Ground-state bootstrap of coupled anharmonic modes

On the whole of ℝ², with ħ = 1, H = p_x² + 0.5p_y² + V and
  V = x² + x⁴ − 2y² + y⁴ + 0.5x − 0.5xy.
Bound the ground energy E₀ on both sides.

Bounds, including derived ones, are rounded outwards (lower ones down, upper ones up). Widths, growth factors and percentages come from the printed numbers, and keep two significant digits.

The partial derivatives of V are
  V_x = 4x³ + 2x − 0.5y + 0.5
  V_y = 4y³ − 0.5x − 4y
Stationarity, ⟨[H, O]⟩ = 0, gives
  O = xp_x: ⟨p_x²⟩ = 2⟨x⁴⟩ + ⟨x²⟩ − 0.25⟨xy⟩ + 0.25⟨x⟩
  O = yp_y: ⟨p_y²⟩ = 4⟨y⁴⟩ − 0.5⟨xy⟩ − 4⟨y²⟩
  O = p_x: 4⟨x³⟩ + 2⟨x⟩ − 0.5⟨y⟩ + 0.5 = 0
  O = p_y: 4⟨y³⟩ − 0.5⟨x⟩ − 4⟨y⟩ = 0
So E₀ = ⟨ε⟩, with ε = 3x⁴ + 3y⁴ + 2x² − xy − 4y² + 0.75x.

Every state has ⟨O†O⟩ ≥ 0, and the ground state also has ⟨O†[H, O]⟩ ≥ 0, as O cannot lower its energy. For O = ∂_x + W, with a polynomial W, these are ⟨P⟩ ≥ 0 and ⟨N⟩ ≥ 0, where
  P = 0.5xV_x + W² − W_x, N = ½V_xx − 2WV_x + W_x² + 0.5W_y², and likewise in the other variables, with their own ⟨p²⟩ from above as the first term of P.

From below:
  O = ∂_x + 0.1 + 1.3x − 0.2y − 0.1x²: P₁ = 2.01x⁴ − 0.26x³ + 0.04x²y + 2.67x² − 0.77xy + 0.04y² + 0.71x − 0.04y − 1.29
  O = ∂_y + 0.1 − 0.2x + 0.5y − 0.1x²: P₂ = 0.01x⁴ + 4y⁴ + 0.04x³ − 0.1x²y + 0.02x² − 0.7xy − 3.75y² − 0.04x + 0.1y − 0.49
  ε − P₁ − 0.5P₂ = 0.985x⁴ + y⁴ + 0.24x³ + 0.01x²y − 0.68x² + 0.12xy − 2.165y² + 0.06x − 0.01y + 1.535
This equals 0 + vᵀGv, where the positive pivots of G's Gaussian elimination show that it is a sum of squares:
  v = (y², x², y, x, 1), G = [1, 0, 0, 0, −1.1; 0, 0.985, 0.005, 0.12, −0.45; 0, 0.005, 0.035, 0.06, −0.005; 0, 0.12, 0.06, 0.22, 0.03; −1.1, −0.45, −0.005, 0.03, 1.535], pivots ≈ 1.0, 0.99, 0.035, 0.10, 0.043
Hence E₀ ≥ 0.

From above:
  O = ∂_x + 2x: N₃ = −16x⁴ − 2x² + 2xy − 2x + 5
  O = ∂_y + 2.3y: N₄ = −18.4y⁴ + 2.3xy + 24.4y² + 0.645
  −ε − 0.289N₃ − 0.164N₄ + 0.04V_x + 0.001V_y = 1.624x⁴ + 0.0176y⁴ + 0.16x³ + 0.004y³ − 1.422x² + 0.0448xy − 0.0016y² − 0.0925x − 0.024y − 1.53078
This equals −1.9 + vᵀGv:
  v = (y², x², y, x, 1), G = [0.0176, 0, 0.002, 0, −0.013; 0, 1.624, 0, 0.08, −0.73; 0.002, 0, 0.0244, 0.0224, −0.012; 0, 0.08, 0.0224, 0.038, −0.04625; −0.013, −0.73, −0.012, −0.04625, 0.36922], pivots ≈ 0.018, 1.6, 0.024, 0.013, 0.027
Hence E₀ ≤ 1.9.

Give weight 1 to x and y and weight 2 to each momentum. Both conditions, for all O up to a total weight, and stationarity, for products of two such O, form a semidefinite program in the moments. Its least and greatest ⟨H⟩ bound E₀, and its duals are checked exactly. The width between the bounds is relative to the zero-point energy, E₀ − min V ≈ 2.44.

constraints | free moments | lower | upper | width | seconds
⟨V⟩ with position moments only | 14 | −1.2171 | none | — | 0.009
weight 2, without ⟨O†[H, O]⟩ ≥ 0 | 11 | 0.25 | none | — | 0.02
weight 2 (8 operators) | 17 | 0.25 | 1.83 | 0.65 | 0.02
weight 3 (16 operators) | 35 | 1.187 | 1.47 | 0.12 | 0.07
weight 4 (30 operators) | 52 | 1.22572 | 1.303 | 0.032 | 0.3
weight 5 (50 operators) | 85 | 1.2261331 | 1.22706 | 3.8×10⁻⁴ | 2
weight 6 (80 operators) | 115 | 1.22613858 | 1.22613969 | 4.5×10⁻⁷ | 13
weight 7 (120 operators) | 167 | 1.22613871 | 1.22613873 | 8.2×10⁻⁹ | 77

Trial states give E₀ ≤ 1.237 (Hartree product) and E₀ ≤ 1.22613873 (44 oscillator states a variable). The bootstrap's upper bound passes the first at weight 5.

With constraints left out at weight 5, each bound's distance from the opposite end of the best interval, [1.22613871, 1.22613873], grows by the factor in brackets:

restriction | lower | upper
momenta appear in no product | 1.177 (×8700) | 1.57 (×370)
no O above weight 2 mixes variables | 1.226068 (×13) | 1.2300 (×4.2)
⟨O†[H, O]⟩ ≥ 0 only to weight 4, stationarity kept | 1.22572 (×74) | 1.303 (×83)
⟨O†O⟩ only to weight 4 | 1.226083 (×9.9) | 1.242 (×17)
no O of weight 5 acts on x | 1.226123 (×2.8) | 1.2283 (×2.3)

The same constraints bound other means. The further columns are uncertified.

mean of | certified at weight 5 | a loose optimum at weight 2, without ⟨O†[H, O]⟩ ≥ 0 | Hartree product state
x | [−0.09950, −0.09932] | −0.075 | −0.10
y | [−0.0698, −0.0679] | −0.0042 | −0.072
x² | [0.31663, 0.31667] | 0.39 | 0.31
y² | [0.58720, 0.58742] | 1.07 | 0.58
xy | [0.04984, 0.05004] | 0.13 | 0.0072
x⁴ | [0.27712, 0.27717] | 0.16 | 0.27
p_x² | [0.83359, 0.83362] | 0.67 | 0.83

The covariance of x and y is in [0.04289, 0.04330], so they are correlated. A Gaussian with variances 0.3 and 0.44, centred at (−0.09, −0.04), gives E₀ ≤ 1.366, above the best upper bound by 5.7% of the zero-point energy. The harmonic approximation min V + ½Σω, with min V ≈ −1.217 and ω ≈ 2.69, 2.99, gives 1.623, which is provably too high.